Certifying the spin gap of a C₁₀H₁₀ dianion with one pentagon in the Hubbard model

The neutral parent is C₁₀H₁₀, with the SMILES C=CC=C1C(=C)C=CC1=C. Its 10 carbons, numbered in that order, have one π orbital each, and the 10 bonds are 1–2–3–4–5–6, 7–8–9–10, 4–9 and 5–7. The Hamiltonian is H = −t Σ hᵢⱼ + U Σ nᵢ↑nᵢ↓, where hᵢⱼ = Σσ (c†ᵢσ cⱼσ + h.c.) hops along a bond. Here t = 1 and U = 6, so energies are in units of t.

For 12 π electrons in this finite lattice model, E(S) is the lowest energy with total spin S. Which spin lies lowest, and by how much?

Bounds are rounded outwards (lower ones down, upper ones up). Gaps and ratios come from the rounded numbers.

The Hückel levels are −2.3215, −1.5028, −1.2470, −0.7943, −0.3023, 0.4048, 0.4450, 1.3810, 1.8019 and 2.1352, so 12 free electrons close a shell below a gap of 0.0402. Atom by atom, the frontier orbitals are (0.53, −0.22, −0.45, 0.40, 0.14, −0.35, −0.10, −0.10, 0.14, −0.35) at 0.4048 and (0, 0, 0, 0, 0.23, −0.52, 0.42, −0.42, −0.23, 0.52) at 0.4450. The table has the first four of the five possible spins.

S | multiplets | free electrons | E(S) ≤ (Lanczos vector)
0 | 13,860 | −11.53 | 5.359
1 | 20,790 | −11.49 | 5.309
2 | 8,250 | −9.80 | 5.891
3 | 1,155 | −7.21 | 6.946

The trial states suggest Δ = E(0) − E(1) ≈ 0.050, but a positive lower bound on Δ needs a lower bound on E(0) above 5.309. We minimize ⟨H⟩ over moments for which ⟨A†B⟩ is a positive semidefinite matrix, and verify the dual solution in interval arithmetic. The sector enters as ⟨A†Z⟩ = 0 for Z = Σnᵢ − 12 and the total Sᶻ − S and S⁺, which annihilate a multiplet's top state. Moments are averaged over the symmetry (5↔9, 6↔10, 7↔8). Rung 0 draws A and B from 1, cᵢσ, nᵢ, nᵢ↑nᵢ↓, cᵢ↑cᵢ↓ and the spins Sᵢ, and each later rung adds a family, all together with adjoints, spin-rotated images and i ↔ j.

rung | added | moments | seconds | E(0) ≥ | E(1) ≥ | Δ ≥ | Δ ≤
0 | – | 200 and 363 | 0.4 | 0.473 | 0.514 | −4.836 | 4.845
1 | nᵢ↓cᵢ↑ on the 10 atoms | 278 and 519 | 0.5 | 3.852 | 4.019 | −1.457 | 1.340
2 | Sᶻᵢcⱼ↑ + S⁻ᵢcⱼ↓ on the 10 bonds | 542 and 1069 | 1.9 | 4.730 | 4.829 | −0.579 | 0.530
3 | Sᶻᵢcₖ↑ + S⁻ᵢcₖ↓ on the 13 pairs i, k two bonds apart | 1080 and 2280 | 13 | 4.863 | 4.937 | −0.446 | 0.422
4 | three-site density matrices, ρ ⪰ 0 on the 13 connected triples | 1484 and 3236 | 32 | 5.001 | 5.072 | −0.308 | 0.287
5 | c†ᵢσ cⱼσ′ and cᵢσ cⱼσ′ on the 10 bonds | 1691 and 3782 | 43 | 5.005 | 5.078 | −0.304 | 0.281

No rung proves Δ > 0: the last leaves 0.354 between the bounds on E(0), which is 7.1 times the expected gap. The differences of each rung's two lower bounds, −0.167, −0.099, −0.074, −0.071 and −0.073 from rung 1 on, are only estimates, and rungs 1, 2, 3, 4 and 5 have the sign opposite to the trial states'.

Fixing Sᶻ = 0 alone could never prove this order, since the triplet has such a component too. At rung 2 the bound with no condition on the spin is 4.730, against 4.730 for S = 0.

Some uncertified moments at rung 5, beside the symmetry-averaged trial states', are:

moment | S = 0, optimum | S = 0, trial | S = 1, optimum | S = 1, trial
⟨Sᶻ₁⟩ | 0.000 | 0.000 | 0.183 | 0.169
⟨Sᶻ₂⟩ | 0.000 | 0.000 | −0.023 | −0.060
⟨Sᶻ₃⟩ | 0.000 | 0.000 | 0.076 | 0.081
⟨Sᶻ₄⟩ | 0.000 | 0.000 | 0.055 | 0.066
⟨Sᶻ₅⟩ | 0.000 | 0.000 | −0.018 | −0.045
⟨Sᶻ₆⟩ | 0.000 | 0.000 | 0.306 | 0.352
⟨Sᶻ₇⟩ | 0.000 | 0.000 | 0.066 | 0.065
⟨h₁₂⟩ | 0.982 | 1.078 | 0.967 | 1.027
⟨h₂₃⟩ | 0.948 | 0.926 | 0.934 | 0.913
⟨h₃₄⟩ | 0.898 | 0.824 | 0.899 | 0.870
⟨h₄₅⟩ | 0.804 | 0.877 | 0.810 | 0.811
⟨h₅₆⟩ | 0.850 | 0.703 | 0.816 | 0.795
⟨h₅₇⟩ | 0.903 | 0.843 | 0.903 | 0.876
⟨h₇₈⟩ | 1.006 | 1.043 | 1.002 | 1.032
electrons per orbital at −0.3023 | 1.772 | 1.618 | 1.664 | 1.706
electrons per orbital at 0.4048 | 1.101 | 1.278 | 1.069 | 1.107
electrons per orbital at 0.4450 | 0.927 | 0.944 | 1.030 | 1.068
electrons per orbital at 1.3810 | 0.364 | 0.368 | 0.385 | 0.359

For other values of U the first rungs give these lower bounds on Δ.

U | E(1) ≤ | E(0) ≤ | difference | rung 1 | rung 2 | rung 3
1 | −8.142 | −8.086 | 0.056 | −0.321 | −0.130 | −0.080
2 | −5.073 | −4.998 | 0.075 | −0.606 | −0.250 | −0.161
4 | 0.409 | 0.474 | 0.065 | −1.106 | −0.448 | −0.324
8 | 9.880 | 9.921 | 0.041 | −1.689 | −0.663 | −0.524
16 | 26.893 | 26.912 | 0.019 | −2.103 | −0.817 | −0.659